Gap between bands −2 and −1 of a Dirac cone in a hexagonal superlattice with plane group p3m1

In the infinite plane, H = σ·p + U + mσz with p = −i∇ and

U = 0.2 C₁ + 0.1 C₂
m = 0.5
C₁ = sin x − sin y − sin(x − y)
C₂ = cos 2x + cos 2y + cos(2x − 2y)

The coordinates are the phases of the reciprocal basis vectors b₁ and b₂, the second anticlockwise of the first, and energies are in units of ħ|b₁| times the cone's velocity. Reciprocal vectors G = (h, j) have integer entries, and |G|² = h² + hj + j². Number the bands in order as …, −1, 1, …, continuing from the bare cones. Bound Δ = min E₋₁(k) − max E₋₂(k).

Bounds, including those on ‖W‖ and |k| below, are rounded outwards (lower ones down, upper ones up). Percentages and bounds on Δ come from the printed numbers.

Subdivision bounds the two entries of W = U + mσz: −0.17 ≤ 0.5 + 0.2 C₁ + 0.1 C₂ ≤ 0.94 and −1.17 ≤ −0.5 + 0.2 C₁ + 0.1 C₂ ≤ −0.06. So ‖W‖ ≤ 1.17.

H has no lowest level, so a truncated matrix A gives no bound by itself. In the window |E| < 1.2, and for |k| ≤ 0.578, an omitted wave keeps a margin d = |G| − 0.578 − 1.17 − 1.2. If every d is positive, the omitted block of H − E has an inverse between ±1/d, even while W is being switched on. So by the Schur complement, with N states kept, bands −2 and −1 lie between levels N/2 − 1 and N/2 of A − R and the same levels of A + R, where R = Σ W|p⟩⟨p|W/d over the omitted states. A bound counts only if it falls inside the window. Where a coarse search puts the edges:

states | least d | E₋₂ at (5/9, −1/9), in A | certified | E₋₁ at K′, in A | certified
14 | (√3 − 0.578) − 2.37 ≈ −1.22 | −0.7298 | no bound | −0.6245 | no bound
38 | (√7 − 0.578) − 2.37 ≈ −0.30 | −0.7107 | no bound | −0.6020 | no bound
86 | (√13 − 0.578) − 2.37 ≈ 0.66 | −0.70918 | [−0.70938, −0.70897] | −0.60086 | [−0.60120, −0.60049]
170 | (√25 − 0.578) − 2.37 ≈ 2.05 | −0.70912 | [−0.70913, −0.70912] | −0.60076 | [−0.60077, −0.60076]

In A, E₋₂ is too low with 14, 38 or 86 states, and E₋₁ is too low with 14, 38 or 86 states. The lattice's symmetries, with the spin turned to match and time reversed for each reflection, leave 1/6 of the zone, a triangle with corners Γ = (0, 0), K′ = (2/3, −1/3) and K = (1/3, 1/3).

k | bare cones | E₋₂ | E₋₁
Γ | −1.00, 0 | [−0.961, −0.960] | [−0.440, −0.439]
(1/2, 0) | −0.50, −0.50 | [−0.712, −0.711] | [−0.573, −0.572]
K | −0.58, −0.58 | [−0.770, −0.769] | [−0.584, −0.583]
K′ | −0.58, −0.58 | [−0.710, −0.709] | [−0.601, −0.600]

A is affine in k. On a triangle, the top Ritz value of A + R in the centre's states up to band −2 is convex, and so greatest at a corner. Six triangles give E₋₂ ≤ −0.688:

corners | top Ritz value there
Γ, (1/3, −1/6), (1/6, 1/6) | −0.951, −0.791, −0.799
(1/6, 1/6), (1/3, −1/6), K | −0.805, −0.771, −0.688
(1/3, −1/6), (1/2, −1/4), (5/12, −1/12) | −0.797, −0.729, −0.742
(1/3, −1/6), (1/2, 0), K | −0.758, −0.694, −0.706
(5/12, −1/12), (1/2, −1/4), (1/2, 0) | −0.743, −0.726, −0.688
(1/2, −1/4), K′, (1/2, 0) | −0.724, −0.693, −0.688

For E₋₁, add to A − R a large multiple of the projector on the centre's states up to band −2. By its rank, the least eigenvalue is still at most the level that bounds E₋₁. That is concave, and so least at a corner. Six triangles give E₋₁ ≥ −0.628:

corners | least eigenvalue there
Γ, (1/3, −1/6), (1/6, 1/6) | −0.442, −0.510, −0.510
(1/6, 1/6), (1/3, −1/6), (1/3, 1/12) | −0.507, −0.511, −0.548
(1/6, 1/6), (1/3, 1/12), K | −0.518, −0.546, −0.625
(1/3, −1/6), (1/2, −1/4), (1/2, 0) | −0.515, −0.572, −0.601
(1/3, −1/6), (1/2, 0), K | −0.537, −0.587, −0.628
(1/2, −1/4), K′, (1/2, 0) | −0.581, −0.619, −0.586

Conversely, E₋₂ ≥ −0.7090357 at (35/64, −3/32), found by the bisection below, and E₋₁ ≤ −0.6007629 at K′, so Δ ≤ 0.1082728. The slack is the distance to that, as a share of its size. Now bisect the worst cell repeatedly, each half keeping its parent's bound if that is better.

triangles | max E₋₂ ≤ | min E₋₁ ≥ | Δ ≥ | slack | time
6 + 6 | −0.688 | −0.628 | 0.060 | 45% | 0.7 s
24 + 24 | −0.7053 | −0.6008 | 0.1045 | 3.5% | 2.7 s
100 + 24 | −0.7090292 | −0.6007657 | 0.1082635 | 0.0086% | 7.2 s

So 0.1082635 ≤ Δ ≤ 0.1082728. Discarding the cells whose bounds rule them out puts the maximum within 0.019 of (35/64, −3/32) and the minimum within 0.0091 of K′, up to symmetry, so the gap is indirect.